Intensity-dependent Rabi model with a Stark term and a Kerr term: which of two sectors lies lower

A doublet (σz = ±1, σ₊ = σ₋† = |↑⟩⟨↓|) couples to an untruncated oscillator a. In units of a's quantum,
H = a†a + 0.1σz + 0.5σz a†a + 0.2a†²a² + 0.3(a√(a†a) + √(a†a)a†)(σ₊ + σ₋).
E₁ is the lowest energy among the states that H connects to |0,↓⟩ (no quanta), and E₂ the same for |0,↑⟩. Enclose E₂ − E₁.

Bounds are rounded outwards (lower ones down, upper ones up), and pivots are rounded down. Gaps come from the printed numbers.

First sector. a√(a†a)σ₊ annihilates |0,↓⟩, and √(a†a)a†σ₊ and √(a†a)a†σ₋ alternately generate |0,↓⟩, |1,↑⟩, |2,↓⟩, |3,↑⟩, |4,↓⟩, …. In this chain d(n) = ⟨n|H|n⟩ and β(n) = ⟨n−1|H|n⟩², counting sites from 0.
|2j,↓⟩: d(2j) = 2j − 0.1 − 0.5(2j) + 0.2(2j)(2j−1) = 0.8j² + 0.6j − 0.1, β(2j) = 0.09(2j)².
|2j+1,↑⟩: d(2j+1) = (2j+1) + 0.1 + 0.5(2j+1) + 0.2(2j+1)(2j) = 0.8j² + 3.4j + 1.6, β(2j+1) = 0.09(2j+1)².
Thus d = −0.1, 1.6, 1.3, 5.8, 4.3, 11.6, 8.9, 19, … and β = 0, 0.09, 0.36, 0.81, 1.44, 2.25, 3.24, 4.41, ….

Second sector. a√(a†a)σ₋ annihilates |0,↑⟩, and √(a†a)a†σ₋ and √(a†a)a†σ₊ alternately generate |0,↑⟩, |1,↓⟩, |2,↑⟩, |3,↓⟩, |4,↑⟩, ….
|2j,↑⟩: d(2j) = 2j + 0.1 + 0.5(2j) + 0.2(2j)(2j−1) = 0.8j² + 2.6j + 0.1, β(2j) = 0.09(2j)².
|2j+1,↓⟩: d(2j+1) = (2j+1) − 0.1 − 0.5(2j+1) + 0.2(2j+1)(2j) = 0.8j² + 1.4j + 0.4, β(2j+1) = 0.09(2j+1)².
Thus d = 0.1, 0.4, 3.5, 2.6, 8.5, 6.4, 15.1, 11.8, … and β = 0, 0.09, 0.36, 0.81, 1.44, 2.25, 3.24, 4.41, ….

In the first sector, ψ = (10, −2, 1) has Σψ² = 105 and Σdψ² = −10 + 6.4 + 1.3 = −2.3, and the links subtract 2(20√0.09 + 2√0.36) ≥ 14.4, so ⟨H⟩ ≤ (−2.3 − 14.4)/105 ≤ −0.159. For any weight q > 0, a link can lower the energy by at most qψ(n)² + (β/q)ψ(n−1)², by a completed square. So H ≥ diag R, with R(n) = d(n) − q(n) − β(n+1)/q(n+1) and q(0) = 0. In the second sector, q(2j) = 1.6(2j) and q(2j+1) = 0.8(2j+1) give
R(2j) = 0.8j² + 2.6j + 0.1 − 1.6(2j) − 0.1125(2j+1) = 0.8j² − 0.825j − 0.0125,
R(2j+1) = 0.8j² + 1.4j + 0.4 − 0.8(2j+1) − 0.05625(2j+2) = 0.8j² − 0.3125j − 0.5125.
Beyond site 3, R(n) ≥ R(4) = 1.5375 ≥ x = −0.121, so there the pivots of H − x, eliminated inwards by p(n) = d(n) − x − β(n+1)/p(n+1), are at least q(n). From q(4) = 6.4, rounding down:
p(3): 2.721 − 1.44/6.4 → 2.496
p(2): 3.621 − 0.81/2.496 → 3.296
p(1): 0.521 − 0.36/3.296 → 0.411
p(0): 0.221 − 0.09/0.411 → 0.002
All are positive, so E₂ ≥ −0.121 > −0.159 ≥ E₁.

Conversely, for E₂, ψ = (20, −15, 3, −1) has Σψ² = 635 and Σdψ² = 40 + 90 + 31.5 + 2.6 = 164.1, and the links subtract 2(300√0.09 + 45√0.36 + 3√0.81) ≥ 239.4, so ⟨H⟩ ≤ (164.1 − 239.4)/635 ≤ −0.118. For E₁, q(2j) = 0.625(2j) and q(2j+1) = 1.6(2j+1) give
R(2j) = 0.8j² + 0.6j − 0.1 − 0.625(2j) − 0.05625(2j+1) = 0.8j² − 0.7625j − 0.15625,
R(2j+1) = 0.8j² + 3.4j + 1.6 − 1.6(2j+1) − 0.144(2j+2) = 0.8j² − 0.088j − 0.288.
Beyond site 3, R(n) ≥ R(4) = 1.51875 ≥ x = −0.162, and from q(4) = 2.5:
p(3): 5.962 − 1.44/2.5 → 5.386
p(2): 1.462 − 0.81/5.386 → 1.311
p(1): 1.762 − 0.36/1.311 → 1.487
p(0): 0.062 − 0.09/1.487 → 0.001
Hence 0.038 ≤ E₂ − E₁ ≤ −0.118 + 0.162 = 0.044.

With more digits, and the two gaps' sum relative to the splitting of about 0.0412:
last site kept | E₁ | E₂ | both gaps/splitting | decided | time
1 | [−0.1611, −0.1513] | [−0.121, −0.085] | 1.1 | yes | 7 ms
2 | [−0.1608, −0.1594] | [−0.1196, −0.1160] | 0.12 | yes | 8 ms
3 | [−0.16058, −0.16045] | [−0.11943, −0.11912] | 0.011 | yes | 7 ms
4 | [−0.1605235, −0.1605189] | [−0.119360, −0.119342] | 5.5e-4 | yes | 7 ms
5 | [−0.16052217, −0.16052191] | [−0.11935302, −0.11935244] | 2.0e-5 | yes | 9 ms
So 0.04116889 ≤ E₂ − E₁ ≤ 0.04116973 from the last row, against 0.2 without the coupling. The last row's upper states have ⟨a†a⟩ ≈ 0.0556 and ⟨σz⟩ ≈ −0.922, against ⟨a†a⟩ ≈ 0.371 and ⟨σz⟩ ≈ 0.309 (uncertified).

With the couplings scaled by λ:
λ | E₂ − E₁
0.25 | [0.185, 0.186]
0.5 | [0.147, 0.148]
0.75 | [0.0969, 0.0970]
1 | [0.0411, 0.0412]
1.25 | [−0.0143, −0.0142]
1.5 | [−0.0628, −0.0627]
2 | [−0.101, −0.100]
Both levels are continuous in λ, so they cross between λ = 1 and 1.25.